Enclosing the natural occupation numbers of 1,2,3-triazine

1,2,3-Triazine, C₃H₃N₃, is the planar ring N–N–N–CH–CH–CH, numbered 1 to 6 in that order. The ring atoms lie on a circle in the yz plane, with z pointing from its centre to N2 and numbers increasing from +z towards +y, and outside bonds are radial. Its bonds, and their symmetric copies, are N1–N2 = 1.32, N3–C4 = 1.33, C4–C5 = 1.39 and C–H = 1.09 Å. Ĥ is the Coulomb Hamiltonian of 6 π electrons (36 more are frozen) in 6 orbitals: π₁² π₂² π₃² of Hartree–Fock (RHF) in cc-pVDZ, and the 3 virtual π combinations closest to the STO-3G space. Its rounded integrals define a finite-basis problem, not the continuum one. Energies are in mEh, with totals counted from E(RHF) = −278.631 Eh. The Fock levels are π₁ −613 (27% on N2), π₂ −435 (30% each on N1 and N3), π₃ −414 (41% on C5), π₄ 152 (38% on N2), π₅ 172 (30% each on C4 and C6) and π₆ 396 (22% on C5). Percentages are uncertified weights of orbitals on atoms and, below, of vectors in excitations i → a of the RHF determinant (only the largest are listed).

ψ is the lowest of 95 ¹A₁ states (in C₂v), and n₁ ≥ … ≥ n₆ are the eigenvalues of its spin-summed one-electron density matrix. Given sharp floors L under its energy and β under the next level, bound them from the energies E and occupations of trial states φ: configuration interaction truncated by excitation rank. Bounds are rounded outwards. Widths are taken from the printed bounds; other table entries, intermediate steps and diagnostics use unrounded values.

As an exception, sums of occupations come from their rounded bounds. The margin (±) from Weyl's inequality is rounded up.

The second ¹A₁ level (30% π₃ → π₄), rounded down, is β = 263. A verified Cholesky factorization of Ĥ − β plus a rank-one term proves that only ψ lies below it (this step needs the whole matrix, and is not timed below). A converged Temple bound gives L ≈ −82.901. By Eckart, the angle between φ and ψ has sin²θ ≤ (E − L)/(β − L). Half of any orbital's occupation is a probability, sin²α, and no measurement separates two states by more than their angle, so α moves by at most θ. By min–max this holds for each n_k.

CISD lies 5.6857 above L, so θ ≤ arcsin √(5.6857/345.901) ≈ 0.1286. Its n₄ = 0.0872 has α = 0.2104, so ψ's lies between 2 sin²(0.2104 − θ) and 2 sin²(0.2104 + θ), in [0.013, 0.222]. Its n₃ = 1.9162 has α = 1.3646, so ψ's lies between 2 sin²(1.3646 − θ) and 2 sin²(1.3646 + θ), in [1.784, 1.988]. Weyl's inequality with the trace distance gives only n₄ = 0.0872 ± 0.257, which does not even prove it positive. The last column divides by the uncertified true n₄ = 0.106.
φ | dimension | ms to find φ | E − L | θ ≤ | true θ (uncertified) | n₃ of φ | of ψ | n₄ of φ | of ψ | width/n₄
RHF | 1 | <0.1 | 82.9 | 0.512 | 0.34 | 2 | [1.520, 2] | 0 | [0, 0.480] | 4.5
CISD | 31 | 0.3 | 5.69 | 0.129 | 0.070 | 1.9162 | [1.784, 1.988] | 0.0872 | [0.013, 0.222] | 2.0
CISDT | 64 | 0.6 | 4.48 | 0.115 | 0.059 | 1.9123 | [1.796, 1.982] | 0.0911 | [0.020, 0.209] | 1.8
CISDTQ | 89 | 0.8 | 0.0532 | 0.0125 | 0.0047 | 1.8981 | [1.886, 1.909] | 0.1054 | [0.094, 0.117] | 0.22
CISDTQ5 | 94 | 0.8 | 0.0508 | 0.0122 | 0.0045 | 1.8981 | [1.887, 1.909] | 0.1054 | [0.094, 0.117] | 0.22

With CISDTQ5's θ ≤ 0.0122:
occupation | φ's natural orbital | in φ | α | in ψ
n₁ | 88% π₁ | 1.9592 | 1.4275 | [1.952, 1.966]
n₂ | 100% π₂ | 1.9117 | 1.3591 | [1.901, 1.922]
n₃ | 88% π₃ | 1.8981 | 1.3431 | [1.887, 1.909]
n₄ | 99% π₄ | 0.1054 | 0.2316 | [0.094, 0.117]
n₅ | 100% π₅ | 0.0882 | 0.2116 | [0.078, 0.099]
n₆ | 99% π₆ | 0.0375 | 0.1373 | [0.031, 0.045]

The weak occupations, from n₄ on, add up to [0.203, 0.261], while 6 less the others gives [0.203, 0.260]. Between 0.02 and 1.98, a common rule for choosing active orbitals, lie n₁ to n₆, and provably no others. Lowering L by 0.1 would widen n₄ to [0.087, 0.125], by 1 to [0.061, 0.160] and by 10 to [0.007, 0.304].